Temple's bound by hand for the lowest S level of charges −1, −2, +8 with masses 8, 1, ∞

Particles 1, 2 and 3 have charges −1, −2, +8 and masses 8, 1, ∞, and move in continuous space. With ħ = 1,
H = p₁²/16 + p₂²/2 − 8/r₁ − 16/r₂ + 2/r₁₂,
where r₁ and r₂ are measured from particle 3.
The S sector has L = 0 and even parity. Its continuum starts at E∞ = −256, the 1s energy of the pair (1, 3). Enclose its lowest level E₁ with a single exponential, relative to the binding energy B = E∞ − E₁.

Bounds are rounded outwards (lower ones down, upper ones up). Gaps and the final percentages come from the printed numbers.

The next level. Removing the positive term 2/r₁₂ lowers the first levels to −384 (1s1s) and −288 (1s2s), so, rounding down, E₂ ≥ −288. With no level in between, (H − E₁)(H + 288) ≥ 0, which is Temple's E₁ ≥ ⟨H⟩ − σ²/(−288 − ⟨H⟩) for a state with ⟨H⟩ < −288 and variance σ².

An uncorrelated function. Take φ = exp(−64r₁ − 15r₂), with θᵢ the angle at particle i:
Hφ/φ = −368.5 − 1/r₂ + 2/r₁₂.
Here ⟨1/r₂⟩ = 15 and ⟨1/r₁₂⟩ ≈ 14.02112, so ⟨H⟩ ≈ −368.50000 − 15.00000 + 28.04224 = −355.45776, which rounds up to −355.457. Also ⟨1/r₁₂²⟩ ≈ 361.5581, ⟨1/r₂²⟩ = 450 and ⟨1/(r₂r₁₂)⟩ ≈ 329.9471. The covariances of 1/r₂ and 1/r₁₂ are
[225.000, 119.630; 119.630, 164.966].
Weighted by the coefficients in Hφ/φ, the diagonal gives 225.00 + 659.86 and the cross terms −478.52, so σ² ≈ 406.3. Subtracting 406.3/67.457 gives −361.49 ≤ E₁ ≤ −355.457.

A correlated function. Take φ = exp(−64r₁ − 16r₂ + 1.45r₁₂):
Hφ/φ ≈ −385.1826563 + 0.36875/r₁₂ + 11.6 cos θ₁ + 23.2 cos θ₂.
Here ⟨1/r₁₂⟩ ≈ 13.550674, ⟨cos θ₁⟩ ≈ 0.23438553 and ⟨cos θ₂⟩ ≈ 0.93754213, so ⟨H⟩ ≈ −385.1826563 + 4.9968110 + 2.7188721 + 21.7509774 = −355.7159958, which rounds up to −355.71599. The covariances of 1/r₁₂, cos θ₁ and cos θ₂ are
[152.1, −0.2461, −0.9845; −0.2461, 0.3174, −0.01538; −0.9845, −0.01538, 0.02503].
Weighted by the coefficients in Hφ/φ, the diagonal gives 20.682 + 42.709 + 13.472 and the cross terms −27.228, so σ² ≈ 49.64. Subtracting 49.64/67.71599 gives −356.450 ≤ E₁ ≤ −355.71599.

For scale, a separate calculation with 91 Hylleraas terms gives −355.82787 ≤ E₁ ≤ −355.82753, whose upper end gives B ≈ 99.8. These are several choices of exp(−αr₁ − βr₂ + γr₁₂), some tuned on a coarse grid:
choice | α, β, γ | E₁ ≤ | σ² | E₁ ≥ | gap/B
hydrogenic | 64, 16, 0 | −354.304 | 733 | −365.36 | 0.11
tuned for ⟨H⟩ at γ = 0 | 63.5, 14.5, 0 | −355.677 | 424 | −361.95 | 0.063
tuned for Temple at γ = 0 | 64, 15, 0 | −355.457 | 406.3 | −361.49 | 0.060
tuned for ⟨H⟩ | 63.5, 14.5, 0.35 | −355.744 | 309 | −360.31 | 0.046
tuned for Temple | 64, 16, 1.45 | −355.71599 | 49.64 | −356.450 | 0.0074
exact cusps | 64, 16, 16/9 | −355.708 | 71.6 | −356.766 | 0.011

One more term, ψ = (1 + t f) exp(−64r₁ − 16r₂ + 1.45r₁₂), with t chosen for the lower bound:
f | t | E₁ ≤ | σ² | E₁ ≥ | gap/B
r₁₂² | −1.5 | −355.5819 | 51.8 | −356.349 | 0.0077
r₁r₂ cos θ₃ | 7.4 | −355.767 | 21.01 | −356.078 | 0.0031
r₂ | 0.13 | −355.746 | 44.4 | −356.402 | 0.0066
r₂² | 2.1 | −355.741 | 43.6 | −356.385 | 0.0065
(r₁₂ − r₂) | −0.11 | −355.730 | 46.4 | −356.416 | 0.0069
The table leaves out f = r₁₂, (r₁ − r₂)², r₁r₂ and r₁, each of which removes under 3% of the lower bound's error. For f = r₁r₂ cos θ₃, in Lehmann's form, E₁ ≥ −288 + ‖(H + 288)ψ‖²/⟨ψ|H + 288|ψ⟩ ≈ −288 − (4635.1 − 6.2944t + 0.38504t²)/(67.716 + 0.0067675t − 0.0010117t²), which at t = 7.4 is at least −356.078.

Measured from −355.82753, that function's upper bound is 0.061% of B higher and its lower bound 0.25% lower, against 28% without repulsion.